Choosing moments to bound the energy of perylene in the extended Hubbard model

The molecule is C₂₀H₁₂, with the SMILES c1cc2cccc3c4cccc5cccc(c(c1)c23)c54. Its 20 carbons, numbered in that order, have one π orbital each, and the 24 bonds are 1–2–…–18, 1–18, 3–19, 7–19, 8–20, 12–20, 16–20 and 17–19. The Hamiltonian is H = −t Σ hᵢⱼ + U Σ nᵢ↑nᵢ↓ + V Σ (nᵢ − 1)(nⱼ − 1), where hᵢⱼ = Σσ (c†ᵢσ cⱼσ + h.c.) hops along a bond. Here t = 1, U = 8 and V = 1 on the bonds, so energies are in units of t.

E₀ is the lowest energy of this finite lattice model with 20 π electrons. Which of 10 families of constraints raise a lower bound on it most cheaply?

Bounds are rounded outwards (lower ones down, upper ones up). Unless stated otherwise, gaps and percentages come from the printed numbers.

The Hückel levels are ±2.5884, ±2.1819, ±1.8794, ±1.5936, ±1.5321, ±1 (four times) and ±0.3473, so 20 free electrons close a shell below a gap of 0.6946, at a total of −28.25. With the interaction, the best determinant found, which breaks spin symmetry with |n↑ − n↓| up to 0.92, gives E₀ ≤ −6.633, and a matrix-product state of bond dimension 200 gives E₀ ≤ −8.384. Their difference, 1.751, serves as the correlation energy.

A ground state makes the matrix ⟨A†B⟩ positive semidefinite for A, B in any list of operators, and has ⟨A†(Σnᵢ − 20)⟩ = 0, so the least ⟨H⟩ under these conditions is a lower bound. The first list has 1, cᵢσ, nᵢ, nᵢ↑nᵢ↓, cᵢ↑cᵢ↓, the spins Sᵢ and their adjoints. Averaging over spin rotations, particle–hole conjugation and the four permutations of the atoms that preserve H leaves 261 unknown moments, and the bound is −28.246, which up to rounding is no better than dropping the interaction. No state has the optimal moments found. They make atom 1 empty, single and double with probabilities p₀ = 0.000, p₁ = 1.000 and p₂ = 0.000, for which Cauchy–Schwarz limits √(⟨h₁₂⟩² + ⟨h₁,₁₈⟩²) to √(8p₁)(√p₀ + √p₂) = 0.00, yet they have √(1.414² + 1.258²) = 1.89.

At atom 3 the equations of motion are
  [c₃↑, H] = −c₂↑ − c₄↑ − c₁₉↑ + 8n₃↓c₃↑ + φc₃↑,
  [n₃↓c₃↑, H] = 8n₃↓c₃↑ + φn₃↓c₃↑ − (n₃↓c₂↑ − S⁻₃c₂↓ + c†₂↓c₃↑c₃↓) − (n₃↓c₄↑ − S⁻₃c₄↓ + c†₄↓c₃↑c₃↓) − (n₃↓c₁₉↑ − S⁻₃c₁₉↓ + c†₁₉↓c₃↑c₃↓),
where φ = (n₂ − 1) + (n₄ − 1) + (n₁₉ − 1) is the potential of the other atoms.
They suggest some of these 10 candidates, each taken together with adjoints, spin-rotated images and i ↔ j:
- Hubbard operators: nᵢ↓cᵢ↑ on the 20 atoms
- bond hops: c†ᵢσ cⱼσ′ on the 24 bonds
- bond pairs: cᵢσ cⱼσ′ on the 24 bonds
- spin-dressed electrons: Sᶻᵢcⱼ↑ + S⁻ᵢcⱼ↓ on the 24 bonds
- pair-dressed holes: c†ⱼ↓cᵢ↑cᵢ↓ on the 24 bonds
- spin twists: Sᵢ×Sⱼ on the 24 bonds
- assisted hops: Σσ (nᵢ,−σ − ½)c†ᵢσ cⱼσ on the 24 bonds
- distant spin dressings: Sᶻᵢcₖ↑ + S⁻ᵢcₖ↓ on the 36 pairs i, k two bonds apart
- distant charge dressings: nᵢcₖ↑ on the 36 pairs i, k two bonds apart
- three-site density matrices: ρ ⪰ 0 on the 36 connected triples

Each round tries every candidate left. The table gives the share of the remaining gap that it closes, and in brackets the moments that it adds. Of those that close at least 2% and a third of the round's largest share, the best per added moment is kept. A row ends when its family is kept. We stop after six rounds. Figures for sets whose bounds aren't printed use unrounded values.

candidate | round 1 | round 2 | round 3 | round 4 | round 5 | round 6
Hubbard operators | 77% (77)
bond hops | 82% (411) | 36% (411) | 15% (363) | 14% (363)
bond pairs | 51% (156) | 0% (156) | 4% (136) | 0.5% (136) | 1% (136) | 0.3% (136)
spin-dressed electrons | 0% (258) | 27% (360) | 49% (314)
pair-dressed holes | 44% (243) | 3% (352) | 14% (314) | 8% (555) | 9% (555) | 5% (555)
spin twists | 0% (78) | 0% (78) | 3% (68) | 0% (68) | 0.3% (189) | 6% (189)
assisted hops | 48% (795) | 0.2% (788) | 20% (694) | 12% (694) | 15% (694)
distant spin dressings | 0% (479) | 10% (641) | 16% (623) | 9% (1019) | 12% (1019) | 13% (1019)
distant charge dressings | 0% (479) | 29% (641) | 7% (623) | 8% (991) | 8% (991) | 8% (935)
three-site density matrices | 76% (341) | 43% (316)

round | added | moments | largest block | seconds for the kept set | E₀ ≥ | gap/correlation energy
1 | Hubbard operators | 338 | 12 | 0.1 | −12.884 | 257%
2 | three-site density matrices | 654 | 12 | 1 | −10.939 | 146%
3 | spin-dressed electrons | 968 | 25 | 1.5 | −9.695 | 75%
4 | bond hops | 1331 | 25 | 3.6 | −9.513 | 64%
5 | assisted hops | 2025 | 27 | 6.7 | −9.347 | 55%
6 | spin twists | 2214 | 27 | 11 | −9.291 | 52%

The distant charge dressings work together with the Hubbard operators: they raise the bound by under 0.001 in round 1, but by 1.324 in round 2. Once the Hubbard operators are in, the gain from bond hops falls from 16.210 to 1.632. Leaving one family out of the final set multiplies its gap by 1.19 (Hubbard operators), 1.22 (three-site density matrices), 1.18 (spin-dressed electrons), 1.27 (bond hops), 1.24 (assisted hops) and 1.06 (spin twists).

Here are some uncertified moments of the optima found, beside the symmetry-averaged trial state's. Spin correlations are left out where the energy needn't fix them yet.

moment | round 1 | round 2 | round 6 | trial state
⟨n₁↑n₁↓⟩ | 0.063 | 0.051 | 0.054 | 0.048
⟨n₂↑n₂↓⟩ | 0.060 | 0.054 | 0.052 | 0.046
⟨n₃↑n₃↓⟩ | 0.086 | 0.076 | 0.067 | 0.061
⟨n₆↑n₆↓⟩ | 0.061 | 0.053 | 0.053 | 0.047
⟨n₇↑n₇↓⟩ | 0.086 | 0.076 | 0.068 | 0.059
⟨n₁₉↑n₁₉↓⟩ | 0.086 | 0.076 | 0.068 | 0.061
⟨h₁₂⟩ | 0.915 | 0.810 | 0.801 | 0.757
⟨h₁,₁₈⟩ | 0.911 | 0.790 | 0.763 | 0.677
⟨h₂₃⟩ | 0.852 | 0.806 | 0.696 | 0.620
⟨h₃,₁₉⟩ | 0.821 | 0.789 | 0.694 | 0.629
⟨h₆₇⟩ | 0.868 | 0.815 | 0.752 | 0.711
⟨h₇₈⟩ | 0.798 | 0.782 | 0.629 | 0.488
⟨h₇,₁₉⟩ | 0.833 | 0.781 | 0.699 | 0.608
⟨S₁·S₂⟩ | – | −0.430 | −0.429 | −0.447
⟨S₁·S₁₈⟩ | – | −0.421 | −0.393 | −0.373
⟨S₂·S₃⟩ | – | −0.403 | −0.330 | −0.315
⟨S₃·S₁₉⟩ | – | −0.409 | −0.307 | −0.307
⟨S₆·S₇⟩ | – | −0.420 | −0.378 | −0.398
⟨S₇·S₈⟩ | – | −0.388 | −0.251 | −0.200

With the multipliers checked in interval arithmetic, the families kept give −9.291 ≤ E₀ ≤ −8.384. For other values of V, here is the bracket with the first list and Hubbard operators, and the share of it that one more family closes.

V | 0 | 2 | 4 | 8
E₀ ≤ | −7.494 | −9.472 | −22.926 | −114.158
E₀ ≥ | −10.053 | −17.442 | −38.126 | −119.788
bond hops | 0% | 59% | 79% | 84%
bond pairs | 0% | 0% | 0% | 0%
spin-dressed electrons | 49% | 10% | 1% | 3%
pair-dressed holes | 4% | 1% | 0.4% | 6%
spin twists | 0% | 0% | 0% | 0%
assisted hops | 0% | 0.4% | 0.3% | 0.1%
distant spin dressings | 16% | 5% | 1% | 1%
distant charge dressings | 1% | 48% | 75% | 87%
three-site density matrices | 22% | 53% | 64% | 85%